Rotating before bounding: the Majorana–Hubbard model on a graph of six sites and seven bonds

The γᵢ are Hermitian, with γᵢγⱼ + γⱼγᵢ = 2δᵢⱼ, and act on 8 states, of both fermion parities. A string is a Hermitian product such as iγ₁γ₂, and squares to 1. Enclose the lowest eigenvalue E₀ of
  (a) H = iγ₁γ₂ + iγ₁γ₃ + iγ₂γ₃ + iγ₃γ₄ + iγ₃γ₅ + iγ₄γ₆ + iγ₅γ₆ − γ₃γ₄γ₅γ₆
  (b) H = −iγ₁γ₂ + 3iγ₁γ₃ + 3iγ₂γ₃ − iγ₃γ₄ − iγ₃γ₅ + 2iγ₄γ₆ + 2iγ₅γ₆ + 2γ₃γ₄γ₅γ₆

Bounds, including intermediate ones, are rounded outwards (lower ones down, upper ones up). Percentages come from the rounded numbers as printed.

(a) A sum Σ aP of mutually anticommuting strings squares to Σ a², so it is at least −√(Σ a²). Splitting the terms into such groups,
  iγ₁γ₃ + iγ₂γ₃ + iγ₃γ₄ + iγ₃γ₅ ≥ −√(1 + 1 + 1 + 1) = −2
  iγ₄γ₆ + iγ₅γ₆ ≥ −√(1 + 1) = −√2
  iγ₁γ₂ − γ₃γ₄γ₅γ₆ ≥ −2 (term by term)
and E₀ ≥ −4 − √2 ≥ −5.4143.

A unitary U = exp(iθG/2) keeps the spectrum but changes this bound, so G and θ can be chosen to improve it. A string P that anticommutes with G becomes U†PU = cP + i·sPG, where c = cos θ and s = sin θ. G = iγ₃γ₆ with c = 0.6, s = 0.8 sends
  iγ₁γ₃ → (3i/5)γ₁γ₃ − (4i/5)γ₁γ₆, iγ₂γ₃ → (3i/5)γ₂γ₃ − (4i/5)γ₂γ₆, iγ₃γ₄ → (3i/5)γ₃γ₄ + (4i/5)γ₄γ₆, iγ₃γ₅ → (3i/5)γ₃γ₅ + (4i/5)γ₅γ₆, iγ₄γ₆ → (3i/5)γ₄γ₆ − (4i/5)γ₃γ₄, iγ₅γ₆ → (3i/5)γ₅γ₆ − (4i/5)γ₃γ₅
and gives H′ = iγ₁γ₂ + (3i/5)γ₁γ₃ − (4i/5)γ₁γ₆ + (3i/5)γ₂γ₃ − (4i/5)γ₂γ₆ − (i/5)γ₃γ₄ + (7i/5)γ₄γ₆ − (i/5)γ₃γ₅ + (7i/5)γ₅γ₆ − γ₃γ₄γ₅γ₆.

Grouping again,
  iγ₁γ₂ ≥ −1
  (3i/5)γ₁γ₃ + (3i/5)γ₂γ₃ − γ₃γ₄γ₅γ₆ ≥ −1.312
  −(i/5)γ₃γ₄ − (i/5)γ₃γ₅ ≥ −0.283
  −(4i/5)γ₁γ₆ − (4i/5)γ₂γ₆ + (7i/5)γ₄γ₆ + (7i/5)γ₅γ₆ ≥ −2.281
so E₀ ≥ −4.876.

For an upper bound, use the original H and start from the state with iγ₁γ₂ = iγ₃γ₅ = iγ₄γ₆ = −1. Apply U in turn for
  G = iγ₂γ₃, c₁ = 24/25, s₁ = 7/25
  G = iγ₂γ₅, c₂ = 24/25, s₂ = 7/25
Only products of the fixed strings have nonzero means in the starting state, so ⟨iγ₁γ₂⟩ = ⟨iγ₃γ₅⟩ = −c₁c₂ = −576/625, ⟨iγ₁γ₃⟩ = −s₁ = −7/25, ⟨iγ₂γ₃⟩ = −c₁s₂ = −168/625, ⟨iγ₃γ₄⟩ = ⟨iγ₅γ₆⟩ = 0, ⟨iγ₄γ₆⟩ = −1, ⟨γ₃γ₄γ₅γ₆⟩ = c₁c₂ = 576/625. This gives ⟨H⟩ = −576/625 − 7/25 − 168/625 − 576/625 − 1 − 576/625 = −4.3136.

Hence −4.876 ≤ E₀ ≤ −4.3136, a gap of 13% of the trial energy's depth below the spectrum's mean (at 0). Numerically (uncertified) E₀ ≈ −4.3525, so the lower bound has 93% of the slack.

(b) Grouping the terms,
  3iγ₁γ₃ + 3iγ₂γ₃ + 2γ₃γ₄γ₅γ₆ ≥ −√(9 + 9 + 4) = −√22
  −iγ₃γ₄ − iγ₃γ₅ ≥ −√(1 + 1) = −√2
  2iγ₄γ₆ + 2iγ₅γ₆ ≥ −√(4 + 4) = −2√2
  −iγ₁γ₂ ≥ −1
and E₀ ≥ −1 − 3√2 − √22 ≥ −9.9331.

G = iγ₄γ₅ with c = 0.6, s = −0.8 sends
  −iγ₃γ₄ → −(3i/5)γ₃γ₄ − (4i/5)γ₃γ₅, −iγ₃γ₅ → −(3i/5)γ₃γ₅ + (4i/5)γ₃γ₄, 2iγ₄γ₆ → (6i/5)γ₄γ₆ + (8i/5)γ₅γ₆, 2iγ₅γ₆ → (6i/5)γ₅γ₆ − (8i/5)γ₄γ₆
and gives H′ = −iγ₁γ₂ + 3iγ₁γ₃ + 3iγ₂γ₃ + (i/5)γ₃γ₄ − (7i/5)γ₃γ₅ − (2i/5)γ₄γ₆ + (14i/5)γ₅γ₆ + 2γ₃γ₄γ₅γ₆.
G = iγ₁γ₃ with c = 0.96, s = −0.28 sends
  −iγ₁γ₂ → −(24i/25)γ₁γ₂ + (7i/25)γ₂γ₃, 3iγ₂γ₃ → (72i/25)γ₂γ₃ + (21i/25)γ₁γ₂, (i/5)γ₃γ₄ → (24i/125)γ₃γ₄ − (7i/125)γ₁γ₄, −(7i/5)γ₃γ₅ → −(168i/125)γ₃γ₅ + (49i/125)γ₁γ₅, 2γ₃γ₄γ₅γ₆ → 1.92γ₃γ₄γ₅γ₆ − 0.56γ₁γ₄γ₅γ₆
and gives H″ = −(3i/25)γ₁γ₂ + (79i/25)γ₂γ₃ + 3iγ₁γ₃ + (24i/125)γ₃γ₄ − (7i/125)γ₁γ₄ − (168i/125)γ₃γ₅ + (49i/125)γ₁γ₅ − (2i/5)γ₄γ₆ + (14i/5)γ₅γ₆ + 1.92γ₃γ₄γ₅γ₆ − 0.56γ₁γ₄γ₅γ₆.

Grouping again,
  −(3i/25)γ₁γ₂ − 0.56γ₁γ₄γ₅γ₆ ≥ −0.573
  3iγ₁γ₃ + (79i/25)γ₂γ₃ + 1.92γ₃γ₄γ₅γ₆ ≥ −4.762
  −(7i/125)γ₁γ₄ + (24i/125)γ₃γ₄ − (2i/5)γ₄γ₆ ≥ −0.448
  (49i/125)γ₁γ₅ − (168i/125)γ₃γ₅ + (14i/5)γ₅γ₆ ≥ −3.131
so E₀ ≥ −8.914.

For an upper bound, use the original H and start from the state with iγ₁γ₂ = iγ₃γ₅ = 1, iγ₄γ₆ = −1. Apply U in turn for
  G = iγ₂γ₃, c₁ = 4/5, s₁ = −3/5
  G = iγ₁γ₃, c₂ = 4/5, s₂ = 3/5
  G = iγ₄γ₅, c₃ = 15/17, s₃ = 8/17
Then ⟨iγ₁γ₂⟩ = c₁c₂ = 16/25, ⟨iγ₁γ₃⟩ = s₁ = −3/5, ⟨iγ₂γ₃⟩ = −c₁s₂ = −12/25, ⟨iγ₃γ₄⟩ = −c₁c₂s₃ = −128/425, ⟨iγ₃γ₅⟩ = c₁c₂c₃ = 48/85, ⟨iγ₄γ₆⟩ = −c₃ = −15/17, ⟨iγ₅γ₆⟩ = −s₃ = −8/17, ⟨γ₃γ₄γ₅γ₆⟩ = −c₁c₂ = −16/25. This gives ⟨H⟩ = −16/25 + 3·(−3/5) + 3·(−12/25) + 128/425 − 48/85 + 2·(−15/17) + 2·(−8/17) + 2·(−16/25) = −691/85 ≤ −8.1294.

Hence −8.914 ≤ E₀ ≤ −8.1294, a gap of 9.7% of the trial energy's depth below the spectrum's mean (at 0). Numerically E₀ ≈ −8.2216, so the lower bound has 88% of the slack.